Casimir bounds for Mn₁₂ as a 12-site fragment of the face-centred cubic lattice

Sites 1, 2, 3, 4, 7…12 are Mn³⁺ (s = 2); sites 5, 6 are Mn²⁺ (s = 5/2). H = Σ J Sᵢ·Sⱼ over 18 bonds (model values, cm⁻¹):
J = 12 on 3–10, 4–10, 7–8, 7–9, 8–10, 8–11, 9–10, 9–12
J = −8 on 1–3, 2–4, 3–8, 4–9, 7–11, 7–12
J = 6 on 5–7, 6–7
J = −4 on 5–11, 6–12
Bound E₀, the lowest of its 3.5×10⁸ energies, by splitting H into solvable pieces.

Bounds, including those in the coupled state's steps, are rounded outwards (lower ones down, upper ones up). Gaps, the slack and its shares come from the printed numbers.

If H is a sum of pieces, E₀ is at least the sum of their lowest eigenvalues. S(A) sums the spins on the sites A, so S(A)² = Σ s(s+1) + 2Σ Sᵢ·Sⱼ. Two such spins of sizes a and b, coupled to c (written a ⊗ b → c), have S(A)·S(B) = [c(c+1) − a(a+1) − b(b+1)]/2. Images are under (1 2)(3 4)(5 6)(8 9)(11 12).

Minimizing each bond, E₀ ≥ −6×8×2×2 − 8×12×2×(2 + 1) − 2×6×2×(5/2 + 1) − 2×4×2×(5/2) = −892. That would need S₇·S(5,6,8,9) = −2×7 − 2×6 = −26, below its minimum −20.

A star is a site with some of its neighbours. A linear program shares the couplings among stars:
  12 S₈·S(7,10,11) ≥ −12×2×(6 + 1) = −168; likewise S₉·S(7,10,12)
  6 S₇·S(5,6) ≥ −6×2×(5 + 1) = −72
  12 S₁₀·S(3,4) ≥ −12×2×(4 + 1) = −120
  −8 S₁·S₃ ≥ −8×2×2 = −32; likewise S₂·S₄
  −8 S₃·S₈ ≥ −8×2×2 = −32; likewise S₄·S₉
  −4 S₅·S₁₁ ≥ −4×(5/2)×2 = −20; likewise S₆·S₁₂
  −8 S₇·S₁₁ ≥ −8×2×2 = −32; likewise S₇·S₁₂
So E₀ ≥ −2×168 − 72 − 120 − 2×32 − 2×32 − 2×20 − 2×32 = −760. Triangles such as S(3,8,10)² gain nothing. Bicliques such as S(5,8)·S(7,11) gain nothing.

S(A)², S(B)² and S(A)·S(B) commute, so mixed pieces are solvable too, bonded or not:
  −(9/20) S(5,8)·S(6,7,9) + (1/10) S(5,8)² + (3/10) S(6,7,9)² is least at 9/2 ⊗ 5/2 → 7: −(9/20)×(45/4) + (1/10)×(99/4) + (3/10)×(35/4) = 3/80 [2 images]
  4 S₇·S(5,6,8,9) + (9/20) S(5,6,8,9)² is least at 2 ⊗ 8 → 6: 4×(−18) + (9/20)×72 = −198/5
  12 S₁₀·S(3,4,8,9) ≥ −12×2×(8 + 1) = −216
  −(17/10) S₅·S(8,11) + (83/40) S(8,11)² is least at 5/2 ⊗ 1 → 7/2: −(17/10)×(5/2) + (83/40)×2 = −1/10 [2 images]
  (157/20) S₈·S(7,11) − (57/20) S(7,11)² is least at 2 ⊗ 4 → 2: (157/20)×(−10) − (57/20)×20 = −271/2 [2 images]
  −(23/10) S₁₁·S(5,7) + (37/40) S(5,7)² is least at 2 ⊗ 3/2 → 7/2: −(23/10)×3 + (37/40)×(15/4) = −549/160 [2 images]
  −8 S₁·S₃ ≥ −8×2×2 = −32; likewise S₂·S₄
  −8 S₃·S₈ ≥ −8×2×2 = −32; likewise S₄·S₉
Pairs in several pieces get their full J: 9/10 − 2×9/20 = 0 on 5–6, 5–9, 8–9; 4 + 37/20 + 3/5 − 9/20 = 6 on 5–7; 9/10 + 3/5 + 1/5 − 17/10 = 0 on 5–8; −17/10 − 23/10 = −4 on 5–11; 157/20 + 4 + 3/5 − 9/20 = 12 on 7–8; −23/10 − 57/10 = −8 on 7–11; 157/20 + 83/20 = 12 on 8–11 (and pairs equivalent by symmetry). Subtract the squares' s(s+1) terms, (71/20)×(35/4) + (21/20)×6 = 2989/80. So E₀ ≥ 2×3/80 − 198/5 − 216 − 2×1/10 − 2×271/2 − 2×549/160 − 2×32 − 2×32 − 2989/80 = −13979/20.

Any state's mean energy bounds E₀ from above. A collinear state with 7, 10, 11, 12 down frustrates 5–11, 6–12 and gives −8×48 − 6×32 − 2×30 + 2×20 = −596. In a coupled state Sᵢ acts as gᵢS(A) (projection theorem), with g = 1 at first. Joining A to B adds the energy K times the product S(A)·S(B), where K = Σ J gᵢgⱼ over the bonds between them:
  Align S(1,2) to 4: g = 1/2.
  Align S(3,4,8,9) to 8: g = 1/4, inner bonds −2×8×4 = −64.
  Align S(5,6) to 5: g = 1/2.
  Align S(11,12) to 4: g = 1/2.
  S(3,4,8,9) with S₁₀, 8 ⊗ 2 → 6: product (42 − 72 − 6)/2 = −18, K = 4×12×(1/4) = 12, energy −216; g scales by (72 − 18)/42 = 9/7 and −2/7.
  S(1,2) with S(3,4,8,9,10), 4 ⊗ 6 → 10: product (110 − 20 − 42)/2 = 24, K = −2×8×(9/28)×(1/2) = −18/7, energy −432/7; g scales by (20 + 24)/110 = 2/5 and 3/5.
  S(1,2,3,4,8,9,10) with S(11,12), 10 ⊗ 4 → 6: product (42 − 110 − 20)/2 = −44, K = 2×12×(27/140)×(1/2) = 81/35, energy −3564/35; g scales by (110 − 44)/42 = 11/7 and −4/7.
  S(1,2,3,4,8…12) with S(5,6), 6 ⊗ 5 → 11: product (132 − 42 − 30)/2 = 30, K = −2×4×(−2/7)×(1/2) = 8/7, energy 240/7; g scales by (42 + 30)/132 = 6/11 and 5/11.
  S(1…6,8…12) with S₇, 11 ⊗ 2 → 9: product (90 − 132 − 6)/2 = −24, K = 2×6×(5/22) + 2×12×(81/490) − 2×8×(−12/77) > 9.18812, energy < −220.514.
So E₀ ≤ −64 − 216 − 432/7 − 3564/35 + 240/7 − 220.514 < −629.77, with S = 9.

method | certified E₀ | relative gap to −648.75
18 bonds | ≥ −892.00 | 37%
+ 108 stars | ≥ −760.00 | 17%
+ 6 triangles | ≥ −760.00 | 17%
+ 3 bicliques | ≥ −760.00 | 17%
14 pieces as above | ≥ −698.95 | 7.7%
best mixed pieces found on pairs, ≤ 6 connected sites, stars or bicliques (0.4 s) | ≥ −696.27 | 7.3%
SDP, ⟨O†O⟩ ≥ 0 for O linear in the spins (36 moments, <0.1 s) | ≥ −893.00 | 38%
SDP, O quadratic (1167 moments, 1 s) | ≥ −650.38 | 0.25%
collinear | ≤ −596.00 | 8.1%
coupled | ≤ −629.77 | 2.9%
matrix-product state (80 multiplets kept, S = 9, 3 s) | ≤ −648.75 | 0

Uncertified ⟨Sᵢ·Sⱼ⟩, averaged over images, in the matrix-product state (coupled state in brackets): 3.90 (3.86) on 1–3, 3.90 (4.00) on 3–8, −4.56 (−4.50) on 3–10, −4.89 (−5.45) on 5–7, −3.34 (−4.29) on 5–11, −4.36 (−3.97) on 7–8, 3.74 (3.74) on 7–11, −4.28 (−4.50) on 8–10, −4.82 (−4.24) on 8–11. The last split's slack, −648.75 + 698.95 = 50.2, divides among its pieces by how far their means in that state (from unrounded correlations) exceed their minima:
piece | mean | minimum | share with images
7.85 S₈·S(7,11) − 2.85 S(7,11)² | −127.5 | −135.5 | 32%
−2.3 S₁₁·S(5,7) + 0.925 S(5,7)² | 3.7 | −549/160 | 28%
−1.7 S₅·S(8,11) + 2.075 S(8,11)² | 3.8 | −0.1 | 16%
12 S₁₀·S(3,4,8,9) | −212.1 | −216 | 8%
−0.45 S(5,8)·S(6,7,9) + 0.1 S(5,8)² + 0.3 S(6,7,9)² | 1.3 | 0.0375 | 5%
4 S₇·S(5,6,8,9) + 0.45 S(5,6,8,9)² | −37.2 | −39.6 | 5%
−8 S₁·S₃ | −31.16 | −32 | 3%
−8 S₃·S₈ | −31.17 | −32 | 3%